The magnetization curve of the spin-(3/2, ½, ½, 3/2) Heisenberg chain of linked squares

Each cell n ∈ ℤ has spins aₙ, bₙ, cₙ and dₙ of lengths 3/2, ½, ½ and 3/2 (ħ = 1), and

H = H₀ − h Sᶻ_total, with H₀ = Σₙ [aₙ·bₙ + aₙ·cₙ + bₙ·dₙ + cₙ·dₙ + 0.5 dₙ·aₙ₊₁].

Bound M, the ground state's Sᶻ per cell, for h ≥ 0.

Bounds on energies, M and h are rounded outwards (lower ones down, upper ones up). Widths come from the printed bounds.

Let e(h) be the ground-state energy per cell. At h = 2.8, the translates of

K = a₁·b₁ + a₁·c₁ + b₁·d₁ + c₁·d₁ + 0.5 d₁·a₂ − 1.75 aᶻ₁ − 1.05 aᶻ₂ − 2.8 bᶻ₁ − 2.8 cᶻ₁ − 2.8 dᶻ₁

add up to H. The lowest sectors of K begin at −8.517 for total Sᶻ = 3/2 (38 states), −8.935 for 5/2 (25), −9.093 for 7/2 (13) and −8.598 for 9/2 (5). So e(2.8) ≥ −9.093.

Below, L ≤ e comes in the same way from clusters of up to eight spins, with optimized weights. These are separate certificates, which are not printed, and L(2.8) = −8.966 improves on the bound from K. A matrix-product state with ⟨H₀⟩ ≤ ε and magnetization m (both rounded safely) gives e ≤ U = ε − hm, rounded up. Reversing all spins shows that M ≥ 0 for h > 0. A ground state at h is a trial state at h′, so (h′ − h)M ≤ U(h) − L(h′), and the best h′ on each side gives the last column. A cluster certificate proves M = 4 for h > 4.501.

h | ε | m | U | L | proved M
0 | −5.3112 | 0 | −5.3112 | −5.438 | within ±0.41
0.4 | −5.2347 | 0.305 | −5.3567 | −5.475 | 0 to 0.80
0.8 | −4.9654 | 0.7517 | −5.5667 | −5.676 | 0.22 to 1.25
1.2 | −4.5026 | 1.2144 | −5.9598 | −6.065 | 0.70 to 1.69
1.6 | −3.8748 | 1.6638 | −6.5368 | −6.635 | 1.17 to 2.01
2 | −3.2882 | 2 | −7.2882 | −7.347 | 1.63 to 2.10
2.4 | −3.2882 | 2 | −8.0882 | −8.14 | 1.85 to 2.20
2.8 | −2.9242 | 2.1316 | −8.8926 | −8.966 | 1.93 to 2.53
3.2 | −1.6168 | 2.5681 | −9.8347 | −9.901 | 2.17 to 2.92
3.6 | −0.1623 | 3 | −10.9623 | −11.001 | 2.65 to 3.09
4 | −0.1623 | 3 | −12.1623 | −12.196 | 2.90 to 3.41
4.4 | 2.5744 | 3.6527 | −13.4974 | −13.52501 | 3.25 to 3.95
4.8 | 4.125 | 4 | −15.075 | −15.075 | 4

The trial states stay at m ≈ 2 (1/2 of saturation) from h = 2 to 2.4, but with U − L up to 0.0588 there, M is held only loosely. The trial state at h = 2 has, averaged over n, ⟨aᶻₙ⟩ = 1.175, ⟨bᶻₙ⟩ = −0.175, ⟨cᶻₙ⟩ = −0.175, ⟨dᶻₙ⟩ = 1.175, ⟨aₙ·bₙ⟩ = −0.926, ⟨aₙ·cₙ⟩ = −0.926, ⟨bₙ·dₙ⟩ = −0.926, ⟨cₙ·dₙ⟩ = −0.926 and ⟨dₙ·aₙ₊₁⟩ = 0.833.

The trial states stay at m ≈ 3 (3/4 of saturation) from h = 3.6 to 4, but with U − L up to 0.0387 there, M is held only loosely. The trial state at h = 3.6 has, averaged over n, ⟨aᶻₙ⟩ = 1.313, ⟨bᶻₙ⟩ = 0.186, ⟨cᶻₙ⟩ = 0.186, ⟨dᶻₙ⟩ = 1.313, ⟨aₙ·bₙ⟩ = −0.213, ⟨aₙ·cₙ⟩ = −0.213, ⟨bₙ·dₙ⟩ = −0.213, ⟨cₙ·dₙ⟩ = −0.213 and ⟨dₙ·aₙ₊₁⟩ = 1.382.

At h = 2.4, the rows 2 and 2.8 give (−7.347 + 8.0882)/0.4 ≤ M ≤ (−8.0882 + 8.966)/0.4. That interval depends on the cluster (a run of sites in the order a₁, b₁, c₁, d₁, a₂, …) as follows. The row a₁…a₂ beats the −9.093 of K on the same cluster, because K has simple weights in place of the optimal ones.

best of up to three clusters of each length, by the sum of both L | L(2) | L(2.8) | M(2.4) | width, as a part of saturation | time
a₁…a₂ | −7.426 | −9.089 | 1.65 to 2.51 | 22% | 0.05 s
a₁…b₂ | −7.415 | −9.053 | 1.68 to 2.42 | 19% | 0.1 s
c₁…a₃ | −7.358 | −8.998 | 1.82 to 2.28 | 12% | 0.4 s
first table (up to 8 spins) | −7.347 | −8.966 | 1.85 to 2.20 | 8.8% | 1 s

The rounded table can't prove an exactly flat plateau, but it limits how wide one can be. A state of magnetization M has ⟨H₀⟩ ≥ L + hM for every row of the first table. To be a ground state it must lie at or below every trial energy, which is possible only between the fields listed here for chosen values of M.

M | ⟨H₀⟩ ≥ | lowest h | highest h
0 | −5.438 | 0 | (−4.9654 + 5.438)/0.7517 ≤ 0.63
1 | −4.865 | (−4.865 + 5.2347)/(1 − 0.305) ≥ 0.53 | (−3.8748 + 4.865)/(1.6638 − 1) ≤ 1.50
2 | −3.34 | (−3.34 + 3.8748)/(2 − 1.6638) ≥ 1.59 | (−1.6168 + 3.34)/(2.5681 − 2) ≤ 3.04
3 | −0.196 | (−0.196 + 1.6168)/(3 − 2.5681) ≥ 3.28 | (2.5744 + 0.196)/(3.6527 − 3) ≤ 4.25